Lower bounds from smaller clusters, for charges (−1, −1, −1, +3, −1) of masses (10, 1.5, 1.5, 1, 1)

Five point charges move in continuous three-dimensional space, with H = Σ pᵢ²/2mᵢ + Σᵢ<ⱼ qᵢqⱼ/rᵢⱼ and ħ = 1. Particles 1 to 5 have charges −1, −1, −1, +3, −1 and masses 10, 1.5, 1.5, 1, 1. E is the bottom of the spectrum, at zero total momentum, with identical particles symmetric in space. Labels such as 14 name groups of particles. Bound E by splitting H.

Bounds are rounded outwards (lower ones down, upper ones up), with each ν in the sums over pairs rounded down. Gaps, and percentages of them, come from the printed numbers.

If H is split into pieces, E is at least the sum of their ground energies. An attraction −g/r with kinetic energy νk²/2, where the momentum k is conjugate to the separation, has the ground energy −g²/(2ν). An isolated pair has ν = 1/mᵢ + 1/mⱼ:
attracting pairs | g | ν | energy alone
14 | 3 | 1.1 | −45/11
24, 34 | 3 | 5/3 | −2.7
45 | 3 | 2 | −2.25

Drop the repulsions (12, 13, 15, 23, 25, 35) and divide each particle's kinetic energy equally among its attractions. Rounded down, the pairs get ν₁₄ = 0.35; ν₂₄ = ν₃₄ = 11/12; ν₄₅ = 1.25, so E ≥ −½[9/0.35 + 2 × 9/(11/12) + 9/1.25] ≥ −26.276. Better, particle 4 gives 0.71 to 14, 0.14 to 24 and 0.15 to 34. Then ν₁₄ = 0.81; ν₂₄ = 0.8066; ν₃₄ = 0.8166; ν₄₅ = 1, and E ≥ −½[9/0.81 + 9/0.8066 + 9/0.8166 + 9/1] ≥ −21.146.

At zero total momentum p₁ can be eliminated, and any combination Σcₙpₙ with cⱼ − cᵢ = 1 (and c₁ = 0) is conjugate to the separation of i and j. A semidefinite program picks
k₁₄ = 0.4p₂ + 0.4p₃ + p₄ + 0.385p₅, ν₁₄ = 0.844
k₂₄ = −0.716p₂ + 0.02p₃ + 0.284p₄ + 0.015p₅, ν₂₄ = 1.227
k₃₄ = 0.02p₂ − 0.716p₃ + 0.284p₄ + 0.015p₅, ν₃₄ = 1.227
k₄₅ = −0.015p₂ − 0.015p₃ − 0.195p₄ + 0.805p₅, ν₄₅ = 1.5
To three decimals, Σνk² is 0.765p₂² + 0.765p₃² + 1.099p₄² + 1.098p₅² + 0.2p₂·p₃ + 0.199p₂·p₄ + 0.198p₂·p₅ + 0.199p₃·p₄ + 0.198p₃·p₅ + 0.2p₄·p₅, and twice the kinetic energy is 0.767p₂² + 0.767p₃² + 1.1p₄² + 1.1p₅² + 0.2p₂·p₃ + 0.2p₂·p₄ + 0.2p₂·p₅ + 0.2p₃·p₄ + 0.2p₃·p₅ + 0.2p₄·p₅. Unrounded, the latter minus the former is positive semidefinite. So E ≥ −½[9/0.844 + 2 × 9/1.227 + 9/1.5] ≥ −15.667.

A triple can also keep part of a repulsion. Each takes a positive part of the kinetic form, which fixes its three ν (rounded here, with their shares of the isolated values; the rest of each is spent in triples that lack that pair). Its energy is at least inf (hφ)/φ for its Hamiltonian h and any φ > 0 (Barta). Here log φ is a polynomial of 255 terms in compactified distances, and Bernstein expansions verify the infimum. With optimized shares:
124 (and likewise 134): potential −1.17/r₁₄ − 1.23/r₂₄ + 1/r₁₂, with ν₁₄ = 0.4014 (36%), ν₂₄ = 0.5906 (35%), ν₁₂ = 0.1133 (15%). Its pair 14 alone would have −1.705, and the triple is above −1.9331.
145: potential −0.66/r₁₄ − 1.05/r₄₅ + 1/r₁₅, with ν₁₄ = 0.2204 (20%), ν₄₅ = 0.5391 (27%), ν₁₅ = 0.1272 (12%). Its pair 45 alone would have −1.023, and the triple is above −1.0339.
234: potential −0.93/r₂₄ − 0.93/r₃₄ + 1/r₂₃, with ν₂₄ = 0.4446 (27%), ν₃₄ = 0.4446 (27%), ν₂₃ = 0.2213 (17%). Its pair 24 alone would have −0.9727, and the triple is above −0.9978.
245 (and likewise 345): potential −0.84/r₂₄ − 0.975/r₄₅ + 1/r₂₅, with ν₂₄ = 0.4372 (26%), ν₄₅ = 0.5867 (29%), ν₂₅ = 0.3412 (20%). Its pair 45 alone would have −0.8101, and the triple is above −0.8199.
So E ≥ −2 × 1.9331 − 1.0339 − 0.9978 − 2 × 0.8199 ≥ −7.538.

From above, 300 correlated Gaussians give E ≤ −6.952, in ball arithmetic. Relative to that energy:
pieces | E ≥ | gap | seconds
pairs, equal shares | −26.276 | 278% | –
pairs, tuned shares | −21.146 | 204% | –
pairs, mixed momenta | −15.667 | 125% | 0.03
triples | −7.538 | 8.4% | 72
Thus −7.538 ≤ E ≤ −6.952, from the row for triples. Triples close 93% of the gap that pairs leave.

The rest is uncertified. The triples' own trial energies add up to −7.482, so up to about 9.6% of their gap comes from bounding them, and the rest from the splitting. With the repulsions dropped, the best triples would give about −15.3. In the Gaussian state the repulsion is 2.66 (12, 13), 0.209 (15), 0.927 (23) and 0.364 (25, 35), or 48% of the pairs' gap of 8.715. Each triple's mean in that state exceeds its bound. The last column is the loss, relative to |E|, of the best splitting without that triple and its copies.
triple | mean | excess, over all copies | loss without it
124 (×2) | −1.8252 | 0.2158 | 46%
145 | −0.9566 | 0.0773 | 15%
234 | −0.8779 | 0.1199 | 12%
245 (×2) | −0.7337 | 0.1724 | 20%

The relaxations' optimal ⟨1/r⟩, beside the Gaussian state's:
pairs | coupling | pairs' optimum | triples' optimum | Gaussians
12, 13 | +1 | dropped | 1.1 | 1.33
14 | −3 | 3.55 | 2.8 | 2.79
15 | +1 | dropped | 0.67 | 0.209
23 | +1 | dropped | 0.63 | 0.927
24, 34 | −3 | 2.44 | 1.4 | 1.51
25, 35 | +1 | dropped | 0.40 | 0.182
45 | −3 | 2.00 | 0.85 | 0.217